Two-electron density-matrix bounds for the trimethine cyanine cation (C₃H₇N₂⁺), (12e, 12o)

The model geometry is planar C2v, with these bond lengths in Å: C1–N1, C3–N2 1.31; C1–C2, C2–C3 1.38; N1–H1, N2–H6 1.01; N1–H2, N2–H7 1.01; C1–H3, C3–H5 1.08; C2–H4 1.08. Angles: C3–C2–C1 122°, N1–C1–C2 124°, H3–C1–C2 119°, H1–N1–C1 121°, H2–N1–C1 122°. Dihedrals: C3–C2–C1–N1 180°, H1–N1–C1–C2 0°. H is the Coulomb Hamiltonian of 12 electrons in the 12 natural orbitals of a ¹A₁ CASSCF/cc-pVDZ solution, with 13 inner orbitals (7 a₁, 1 b₁, 5 b₂) kept full. This finite model is defined by its integrals in double precision, and its lower bounds say nothing about the continuum.

Orbitals (C2v labels; main atomic weights; outer means beyond the valence shells):
1 (a₁): σ(C1–H3, C3–H5); C1/C3 2p 41%, H3/H5 1s 38%
2 (b₂): σ(C1–H3, C3–H5); C1/C3 2p 38%, H3/H5 1s 34%
3 (a₁): σ(N1–H1, N2–H6); N 2p 45%, H1/H6 1s 34%
4 (b₂): σ(N1–H1, N2–H6); N 2p 42%, H1/H6 1s 33%
5 (a₂): π(C–N); N 2p 72%, C1/C3 2p 28%
6 (b₁): nonbonding π; N 2p 88%, C2 2p 8%
7 (a₂): π*(C–N); C1/C3 2p 56%, N 2p 25%, non-valence 19%
8 (b₂), 9 (a₁): σ*(N1–H1, N2–H6); H1/H6 1s 59%, N 2p 22%
10 (b₁): partly outer N p
11 (a₁): σ*(C1–H3, C3–H5); H3/H5 1s 53%, C1/C3 2p 26%
12 (b₂): σ*(C1–H3, C3–H5); H3/H5 1s 56%, C1/C3 2p 24%

The determinant Φ with occupations |222222000000⟩ lies at −226.3883 hartree. E is H's lowest singlet eigenvalue, in millihartree (mEh) from there, and −E will be called the correlation energy. How closely does each positivity condition bound E, and what does it forbid?

Energy bounds are rounded outwards (lower ones down, upper ones up). The gaps and percentages that follow come from the printed numbers, and are rounded down where marked ≥.

⟨H⟩ is linear in the one- and two-electron density matrices (the moments), so its minimum under conditions that every state obeys is a lower bound, here certified in interval arithmetic. The minimizing moments are called the optimum. With annihilators a, occupations n = a†a and their total N, ⟨B†B⟩ ≥ 0 for any linear combination B of monomials aa (D), a†a† (Q) or a†a (G). For aaa (T1) or a†aa (T2), the three-electron terms cancel in ⟨B†B + BB†⟩ ≥ 0. The moments are spin-invariant, and obey the sum rules ⟨X(N − 12)⟩ = ⟨XS_z⟩ = 0 for X = 1 or a†a. So the 12 electrons form 21 singlet and 45 triplet pairs, as do the 12 holes. The 1,446 distinct moments fill blocks of these sizes.
operators | A₁ | A₂ | B₁ | B₂
D, Q, spin 0 | 26 | 16 | 16 | 20
D, Q, spin 1 | 14 | 16 | 16 | 20
G, spin 0 | 40 | 32 | 32 | 40
G, spin 1 | 40 | 32 | 32 | 40
T1, spin 1/2 | 148 | 138 | 138 | 148
T1, spin 3/2 | 52 | 58 | 58 | 52
T2, spin 1/2 | 448 | 416 | 416 | 448
T2, spin 3/2 | 200 | 196 | 196 | 200

H couples Φ by V = 133 mEh to a function with occupations |222211100100⟩ that lies Δ = 1868 above it, so those two alone reach about Δ/2 − √(V² + Δ²/4) = −9.4. Full CI (57,008 ¹A₁ functions) gives a state Ψ with the leading weights |222222000000⟩ 0.937, |222211100100⟩ 0.0090, |222220200000⟩ 0.0065, |112222000011⟩ 0.0060, |221122011000⟩ 0.0057, |222202200000⟩ 0.0038 and occupations 1.984, 1.983, 1.980, 1.980, 1.976, 1.967, 0.038, 0.020, 0.020, 0.019, 0.017, 0.017. Ψ proves E ≤ −118.987 and is numerically exact, so a lower bound's gap to that is its own slack. Among cheaper upper bounds, CISD (193 functions) gives −113.0, CISDT (1,523 functions) gives −113.2 and CISDTQ (7,174 functions) gives −118.851.

In the ladder, Pauli caps each spin orbital at one electron. An eigenvalue is the least value of a condition's mean square over B with coefficients of norm 1, and the last column has those below −10⁻⁵ of the next two conditions, at each optimum.
conditions | E ≥ | gap | gap over −E | seconds | eigenvalues
D | −14358 | 14239.013 | 11967% | 1 | Q −5.0, G −30
D+Pauli | −10286 | 10167.013 | 8545% | 1.1 | Q −1.0, G −10
DQ | −3389 | 3270.013 | 2748% | 1.1 | G −5.0, T1 −0.50
DG | −129.49 | 10.503 | 8.8% | 1.4 | Q −0.018, T1 −0.020
DQG | −126.18 | 7.193 | 6.0% | 1.5 | T1 −0.0051, T2 −0.012
DQG+T1 | −120.635 | 1.648 | 1.4% | 5.3 | T2 −0.0042
DQG+T2 | −119.191 | 0.204 | 0.17% | 41 | –
DQG+T1+T2 | −119.191 | 0.204 | 0.17% | 49 | –

D alone lets orbital 3 [σ(N1–H1, N2–H6)] hold 4.68 electrons, and Pauli closes 29% of the D gap.

The D+Pauli optimum violates Q, for example on orbitals 2 [σ(C1–H3, C3–H5)] and 4 [σ(N1–H1, N2–H6)]. For B = a†₂↑a†₄↑, B†B = (1−n₂↑)(1−n₄↑) = 1 − n₂↑ − n₄↑ + n₂↑n₄↑ has the rounded mean 0.000 in Ψ, but −0.890 in that optimum. In all, Q closes 68% of the D+Pauli gap. Imposing this inequality alone gains next to nothing. All of Q on these 2 orbitals gives E ≥ −10186, or 1.4% of the gain from Q.

The DQ optimum violates G, for example on orbitals 5 [π(C–N)], 6 [nonbonding π], 7 [π*(C–N)] and 10 [partly outer N p]. Take B₁ = a†₆↑a₁₀↑ and B₂ = a†₇↑a₅↑.
rounded mean of | Ψ | DQ
B₁†B₁ = (1−n₆↑)n₁₀↑ = n₁₀↑ − n₆↑n₁₀↑ | 0.005 | −0.312
B₂†B₂ = n₅↑(1−n₇↑) = n₅↑ − n₅↑n₇↑ | 0.977 | −0.312
B₁†B₂ = a†₁₀↑a₆↑a†₇↑a₅↑ = a†₇↑a†₁₀↑a₆↑a₅↑ | 0.004 | 1.401
The last column's −0.312 for B₁ is already impossible, and the cross term makes it worse. For B = B₁ − B₂, ⟨B†B⟩ = −0.312 − 0.312 − 2×1.401 = −3.426, against 0.974 in Ψ. In all, G closes 99.8% of the DQ gap. Imposing this 2×2 block alone gives E ≥ −3372, or 0.5% of the gain from G. All of G on these 4 orbitals gives E ≥ −3365, or 0.7% of that gain.

The DG optimum violates Q, for example on orbitals 5 [π(C–N)], 6 [nonbonding π], 7 [π*(C–N)] and 10 [partly outer N p]. Take B₁ = a†₇↑a†₁₀↓, B₂ = a†₇↓a†₁₀↑, B₃ = a†₅↑a†₆↓ and B₄ = a†₅↓a†₆↑.
rounded mean of | Ψ | DG
B₁†B₁ = (1−n₇↑)(1−n₁₀↓) = 1 − n₇↑ − n₁₀↓ + n₇↑n₁₀↓ | 0.9763 | 0.9728
B₂†B₂ = (1−n₇↓)(1−n₁₀↑) = 1 − n₇↓ − n₁₀↑ + n₇↓n₁₀↑ | 0.9763 | 0.9728
B₃†B₃ = (1−n₅↑)(1−n₆↓) = 1 − n₅↑ − n₆↓ + n₅↑n₆↓ | 0.0049 | 0.0047
B₄†B₄ = (1−n₅↓)(1−n₆↑) = 1 − n₅↓ − n₆↑ + n₅↓n₆↑ | 0.0049 | 0.0047
B₁†B₂ = a₁₀↓a₇↑a†₇↓a†₁₀↑ = a†₇↓a†₁₀↑a₁₀↓a₇↑ | −0.0047 | −0.0046
B₁†B₃ = a₁₀↓a₇↑a†₅↑a†₆↓ = a†₅↑a†₆↓a₁₀↓a₇↑ | 0.0502 | 0.0492
B₁†B₄ = a₁₀↓a₇↑a†₅↓a†₆↑ = a†₅↓a†₆↑a₁₀↓a₇↑ | −0.0461 | −0.0410
B₂†B₃ = a₁₀↑a₇↓a†₅↑a†₆↓ = a†₅↑a†₆↓a₁₀↑a₇↓ | −0.0461 | −0.0410
B₂†B₄ = a₁₀↑a₇↓a†₅↓a†₆↑ = a†₅↓a†₆↑a₁₀↑a₇↓ | 0.0502 | 0.0492
B₃†B₄ = a₆↓a₅↑a†₅↓a†₆↑ = a†₅↓a†₆↑a₆↓a₅↑ | −0.0047 | −0.0010
For B = B₁ − B₂ − 9B₃ + 9B₄, the last column gives ⟨B†B⟩ = 0.9728 + 0.9728 + 81×0.0047 + 81×0.0047 + 2×0.0046 − 18×0.0492 − 18×0.0410 − 18×0.0410 − 18×0.0492 + 162×0.0010 = −0.3690, against 0.0504 in Ψ. In all, Q closes 32% of the DG gap. Imposing this 4×4 block alone gains next to nothing. All of Q on these 4 orbitals gives E ≥ −129.31, or 5.4% of the gain from Q.

The DQG optimum violates T1, for example on orbitals 5 [π(C–N)], 7 [π*(C–N)] and 10 [partly outer N p]. For B = a₁₀↑a₇↑a₅↑ (braces are anticommutators), {B†, B} = n₅↑n₇↑n₁₀↑ + (1−n₅↑)(1−n₇↑)(1−n₁₀↑) = 1 − n₅↑ − n₇↑ − n₁₀↑ + n₅↑n₇↑ + n₅↑n₁₀↑ + n₇↑n₁₀↑ has the mean 0.0004 in Ψ, but −0.0011 in that optimum. In all, T1 closes 77% of the DQG gap. Imposing this inequality alone gives E ≥ −126.12, or 1.1% of the gain from T1. All of T1 on these 3 orbitals gives E ≥ −126.12, or 1.1% of that gain.

The DQG optimum violates T2, for example on orbitals 8, 9 [σ*(N1–H1, N2–H6)] and 11, 12 [σ*(C1–H3, C3–H5)]. Take B₁ = a†₁₂↓a₉↑a₈↑ and B₂ = a†₁₂↓a₁₂↑a₁₁↑.
rounded mean of | Ψ | DQG
{B₁†, B₁} = n₈↑n₉↑(1−n₁₂↓) + (1−n₈↑)(1−n₉↑)n₁₂↓ = n₁₂↓ + n₈↑n₉↑ − n₈↑n₁₂↓ − n₉↑n₁₂↓ | 0.0082 | 0.0037
{B₂†, B₂} = n₁₁↑n₁₂↑(1−n₁₂↓) + (1−n₁₁↑)(1−n₁₂↑)n₁₂↓ | 0.0002 | 0.0000
{B₁†, B₂} = [(1−n₁₂↓) + n₁₂↓]a†₈↑a†₉↑a₁₂↑a₁₁↑ = a†₈↑a†₉↑a₁₂↑a₁₁↑ | 0.0000 | 0.0018
In the last column B₂ has a mean square of about zero, which by Cauchy–Schwarz leaves no room for such a cross term. For B = B₁ − 2B₂, ⟨B†B + BB†⟩ = 0.0037 + 4×0.0000 − 4×0.0018 = −0.0035, against 0.0090 in Ψ. In all, T2 closes 97% of the DQG gap. Imposing this 2×2 block alone gains next to nothing. All of T2 on these 4 orbitals gains next to nothing.

T2 closes 88% of the DQG+T1 gap. Its eigenvalue −0.0042 at that optimum belongs to B = 0.29 a†₁₁↑a₁₂↑a₂↑ + 0.29 a†₁₂↑a₁₁↑a₂↑ + 0.28 a†₁₂↓a₁₁↓a₂↑ + 0.28 a†₁₁↓a₁₂↓a₂↑ + 0.25 a†₂↓a₂↑a₁↓ + …

The optima's moments, here and above, are uncertified. In this selection, n with no arrow counts both spins, and S is an orbital's spin.
rounded mean of | Ψ | DQG+T1+T2 | DQG+T1 | DQG | DQ
n₁ | 1.984 | 1.984 | 1.984 | 1.983 | 1.000
n₂ | 1.983 | 1.983 | 1.983 | 1.982 | 1.000
n₃ | 1.980 | 1.980 | 1.980 | 1.979 | 1.000
n₄ | 1.980 | 1.980 | 1.979 | 1.979 | 1.000
n₅ | 1.976 | 1.976 | 1.975 | 1.973 | 1.000
n₆ | 1.967 | 1.967 | 1.966 | 1.962 | 1.000
n₇ | 0.038 | 0.038 | 0.040 | 0.045 | 1.000
n₈, n₉ | 0.020 | 0.020 | 0.020 | 0.021 | 1.000
n₁₀ | 0.019 | 0.019 | 0.019 | 0.020 | 1.000
n₁₁ | 0.017 | 0.017 | 0.017 | 0.018 | 1.000
n₁₂ | 0.017 | 0.017 | 0.017 | 0.017 | 1.000
a†₇↑a†₇↓a₆↓a₆↑ | −0.081 | −0.081 | −0.084 | −0.099 | 0.000
a†₇↑a†₇↓a₅↓a₅↑ | −0.062 | −0.062 | −0.063 | −0.064 | 0.000
a†₁₁↑a†₁₁↓a₁↓a₁↑ | −0.042 | −0.042 | −0.042 | −0.044 | 0.000
S₅·S₆ | −0.007 | −0.007 | −0.007 | −0.004 | 1.051
S₁₁·S₁₂ | −0.006 | −0.006 | −0.004 | −0.004 | 0.000

So −119.191 ≤ E ≤ −118.987. CISD provably holds at least 113.0/126.18 ≥ 89.5% of the correlation energy by DQG, and 113.0/119.191 ≥ 94.8% by DQG+T1+T2.